Order of two Bloch levels at S in an orthorhombic lattice with space group Pmm2

A particle in the infinite continuum has H = −∇² + V, with

V = 0.6 C₁ − 0.5 C₂ − 0.4 C₃ + 0.4 C₄
C₁ = cos x
C₂ = sin z
C₃ = cos x cos y
C₄ = cos x cos z

The coordinates are the phases bᵢ·r of the cell's reciprocal basis, so ∇² = ∂x² + 1.5∂y² + 2∂z², with energies in units of ħ²b₁²/2m. Reciprocal vectors G = (h, j, l) have integer entries, and |G|² = h² + 1.5j² + 2l².

At Bloch vector k = (1/2, 1/2, 0), sector A is even under (x, y, z) → (x, −y, z), and odd under (−x, y, z). Sector B is odd under (−x, y, z) and (x, −y, z). Bound their lowest levels, E_A and E_B, and Δ = E_B − E_A.

Bounds are rounded outwards (lower ones down, upper ones up), and each term in a sum's upper bound is rounded up. Percentages, and bounds on Δ for this V, come from the printed numbers.

Term by term V ≥ −(0.6×1 + 0.5×1 + 0.4×1 + 0.4×1) = −1.9, and subdividing the cell proves V ≥ v = −1.65.

Sector A has symmetrized waves of kinetic energy 0.625, 2.625, 2.625, …, of which seven are needed.

function | kinetic energy t | mean square
f₁ = sin(x/2) cos(y/2) | 0.625 | 1/4
f₂ = sin(3x/2) cos(y/2) | 2.625 | 1/4
f₃ = sin(x/2) cos(y/2) sin z | 2.625 | 1/8
f₄ = sin(x/2) cos(y/2) cos z | 2.625 | 1/8
f₅ = sin(x/2) cos(3y/2) | 3.625 | 1/4
f₆ = sin(3x/2) cos(y/2) cos z | 4.625 | 1/8
f₇ = sin(3x/2) cos(3y/2) | 5.625 | 1/4

C₁f₁ = −(1/2) f₁ + (1/2) f₂
C₂f₁ = f₃
C₃f₁ = −(1/4) f₁ + (1/4) f₂ − (1/4) f₅ + (1/4) f₇
C₄f₁ = −(1/2) f₄ + (1/2) f₆
Vf₁ = −0.2 f₁ + 0.2 f₂ − 0.5 f₃ − 0.2 f₄ + 0.1 f₅ + 0.2 f₆ − 0.1 f₇

So f₁ has energy θ = 0.625 − 0.2 = 0.425, and squared couplings (after normalization) w₂ = 0.2² = 0.04, w₃ = 0.5²/2 = 0.125, w₄ = 0.2²/2 = 0.02, w₅ = 0.1² = 0.01, w₆ = 0.2²/2 = 0.02 and w₇ = 0.1² = 0.01. W = V − v is nonnegative with mean 1.45 in f₁, so Cauchy–Schwarz gives W ≥ |Wf₁⟩⟨Wf₁|/⟨f₁, Wf₁⟩ (Aronszajn). This rank-one term lifts the lowest level of −∇² + v from −1.025 to at least E, for any E between that and the next level, 0.975, at which Σ w/(t + v − E) ≤ 1.45²/(E + 1.025) − 1.45. At E = 0.2 the left side is 0.185/0.775 + 0.01/1.775 + 0.02/2.775 + 0.01/3.775 ≤ 0.239 + 0.006 + 0.008 + 0.003 = 0.256 and the right is at least 0.266, so E_A ≥ 0.2. V averages −0.2 in f₃, so f₁ + u f₃ has energy (0.425 − 0.5 u + 1.2125 u²)/(1 + 0.5 u²), and u = 0.24 gives E_A ≤ 0.37.

Sector B starts at t = 0.625, 2.625, 2.625, …, of which seven are needed.

function | t | mean square
g₁ = sin(x/2) sin(y/2) | 0.625 | 1/4
g₂ = sin(3x/2) sin(y/2) | 2.625 | 1/4
g₃ = sin(x/2) sin(y/2) cos z | 2.625 | 1/8
g₄ = sin(x/2) sin(y/2) sin z | 2.625 | 1/8
g₅ = sin(x/2) sin(3y/2) | 3.625 | 1/4
g₆ = sin(3x/2) sin(y/2) cos z | 4.625 | 1/8
g₇ = sin(3x/2) sin(3y/2) | 5.625 | 1/4

C₁g₁ = −(1/2) g₁ + (1/2) g₂
C₂g₁ = g₄
C₃g₁ = (1/4) g₁ − (1/4) g₂ − (1/4) g₅ + (1/4) g₇
C₄g₁ = −(1/2) g₃ + (1/2) g₆
Vg₁ = −0.4 g₁ + 0.4 g₂ − 0.2 g₃ − 0.5 g₄ + 0.1 g₅ + 0.2 g₆ − 0.1 g₇

Here θ = 0.625 − 0.4 = 0.225, and w₂ = 0.4² = 0.16, w₃ = 0.2²/2 = 0.02, w₄ = 0.5²/2 = 0.125, w₅ = 0.1² = 0.01, w₆ = 0.2²/2 = 0.02 and w₇ = 0.1² = 0.01. Now W has mean 1.25, and E = −0.03 lies between −1.025 and 0.975. The sum is 0.305/1.005 + 0.01/2.005 + 0.02/3.005 + 0.01/4.005 ≤ 0.304 + 0.005 + 0.007 + 0.003 = 0.319, against 1.25²/0.995 − 1.25 ≥ 0.32, so E_B ≥ −0.03. V averages 0 in g₂, so g₁ + u g₂ has energy (0.225 + 0.8 u + 2.625 u²)/(1 + u²), and u = −0.16 gives E_B ≤ 0.17.

So far −0.4 ≤ Δ ≤ −0.03, which already puts B lower. Now let P project on a sector's n functions of least kinetic energy, listed above or not. Ritz's upper bound ignores the rest. Schur's lower bound keeps the couplings to them, but lowers V to −1.65 among them. Aronszajn's lowers W = V + 1.65 ≥ 0 to WP(PWP)⁻¹PW, and also bounds the second level, which Temple's inequality needs.

sector | n | Ritz (upper) | Schur | Aronszajn | Temple | (upper − best lower)/splitting | time
A | 1 | 0.43 | 0.17 | 0.20 | 0.01 | 92% | 4 ms
A | 4 | 0.337 | 0.315 | 0.316 | 0.304 | 8.4% | 4 ms
A | 10 | 0.32351 | 0.32267 | 0.32269 | 0.32085 | 0.33% | 5 ms
A | 28 | 0.3228319 | 0.3228288 | 0.3228288 | 0.3228123 | 0.0012% | 6 ms
B | 1 | 0.23 | −0.08 | −0.03 | −0.24 | 104% | 4 ms
B | 4 | 0.091 | 0.065 | 0.067 | 0.052 | 9.6% | 6 ms
B | 10 | 0.0750 | 0.0729 | 0.0730 | 0.0693 | 0.80% | 4 ms
B | 28 | 0.0733616 | 0.0733537 | 0.0733539 | 0.0733142 | 0.0031% | 6 ms
B | 63 | 0.07335460 | 0.07335458 | 0.07335458 | 0.07335449 | 8.0×10⁻⁶% | 14 ms

Hence −0.24947732 ≤ Δ ≤ −0.24947420, and B is lower. Among all the levels at this k (uncertified), E_A is band 2 and E_B is band 1.

First-order perturbation theory gives Δ = −0.2. Second order gives 0.425 − 0.185/2 − 0.01/3 − 0.02/4 − 0.01/5 ≈ 0.322167 for A, which is provably too low, by about 0.27% of |Δ|. For B it gives 0.225 − 0.305/2 − 0.01/3 − 0.02/4 − 0.01/5 ≈ 0.062167, which is provably too low, by about 4.5% of |Δ|.

By Hellmann–Feynman, ⟨C⟩ is a level's slope in that term's amplitude. The means in the converged states are uncertified, and the last column is proved.

term | mean in f₁ | in state A | in g₁ | in state B | Δ without the term
C₁ | −1/2 | −0.59 | −1/2 | −0.65 | [−0.203, −0.202]
C₂ | 0 | 0.23 | 0 | 0.23 | [−0.250, −0.249]
C₃ | −1/4 | −0.26 | 1/4 | 0.36 | [−0.000001, 0.000001]
C₄ | 0 | −0.08 | 0 | −0.09 | [−0.248, −0.247]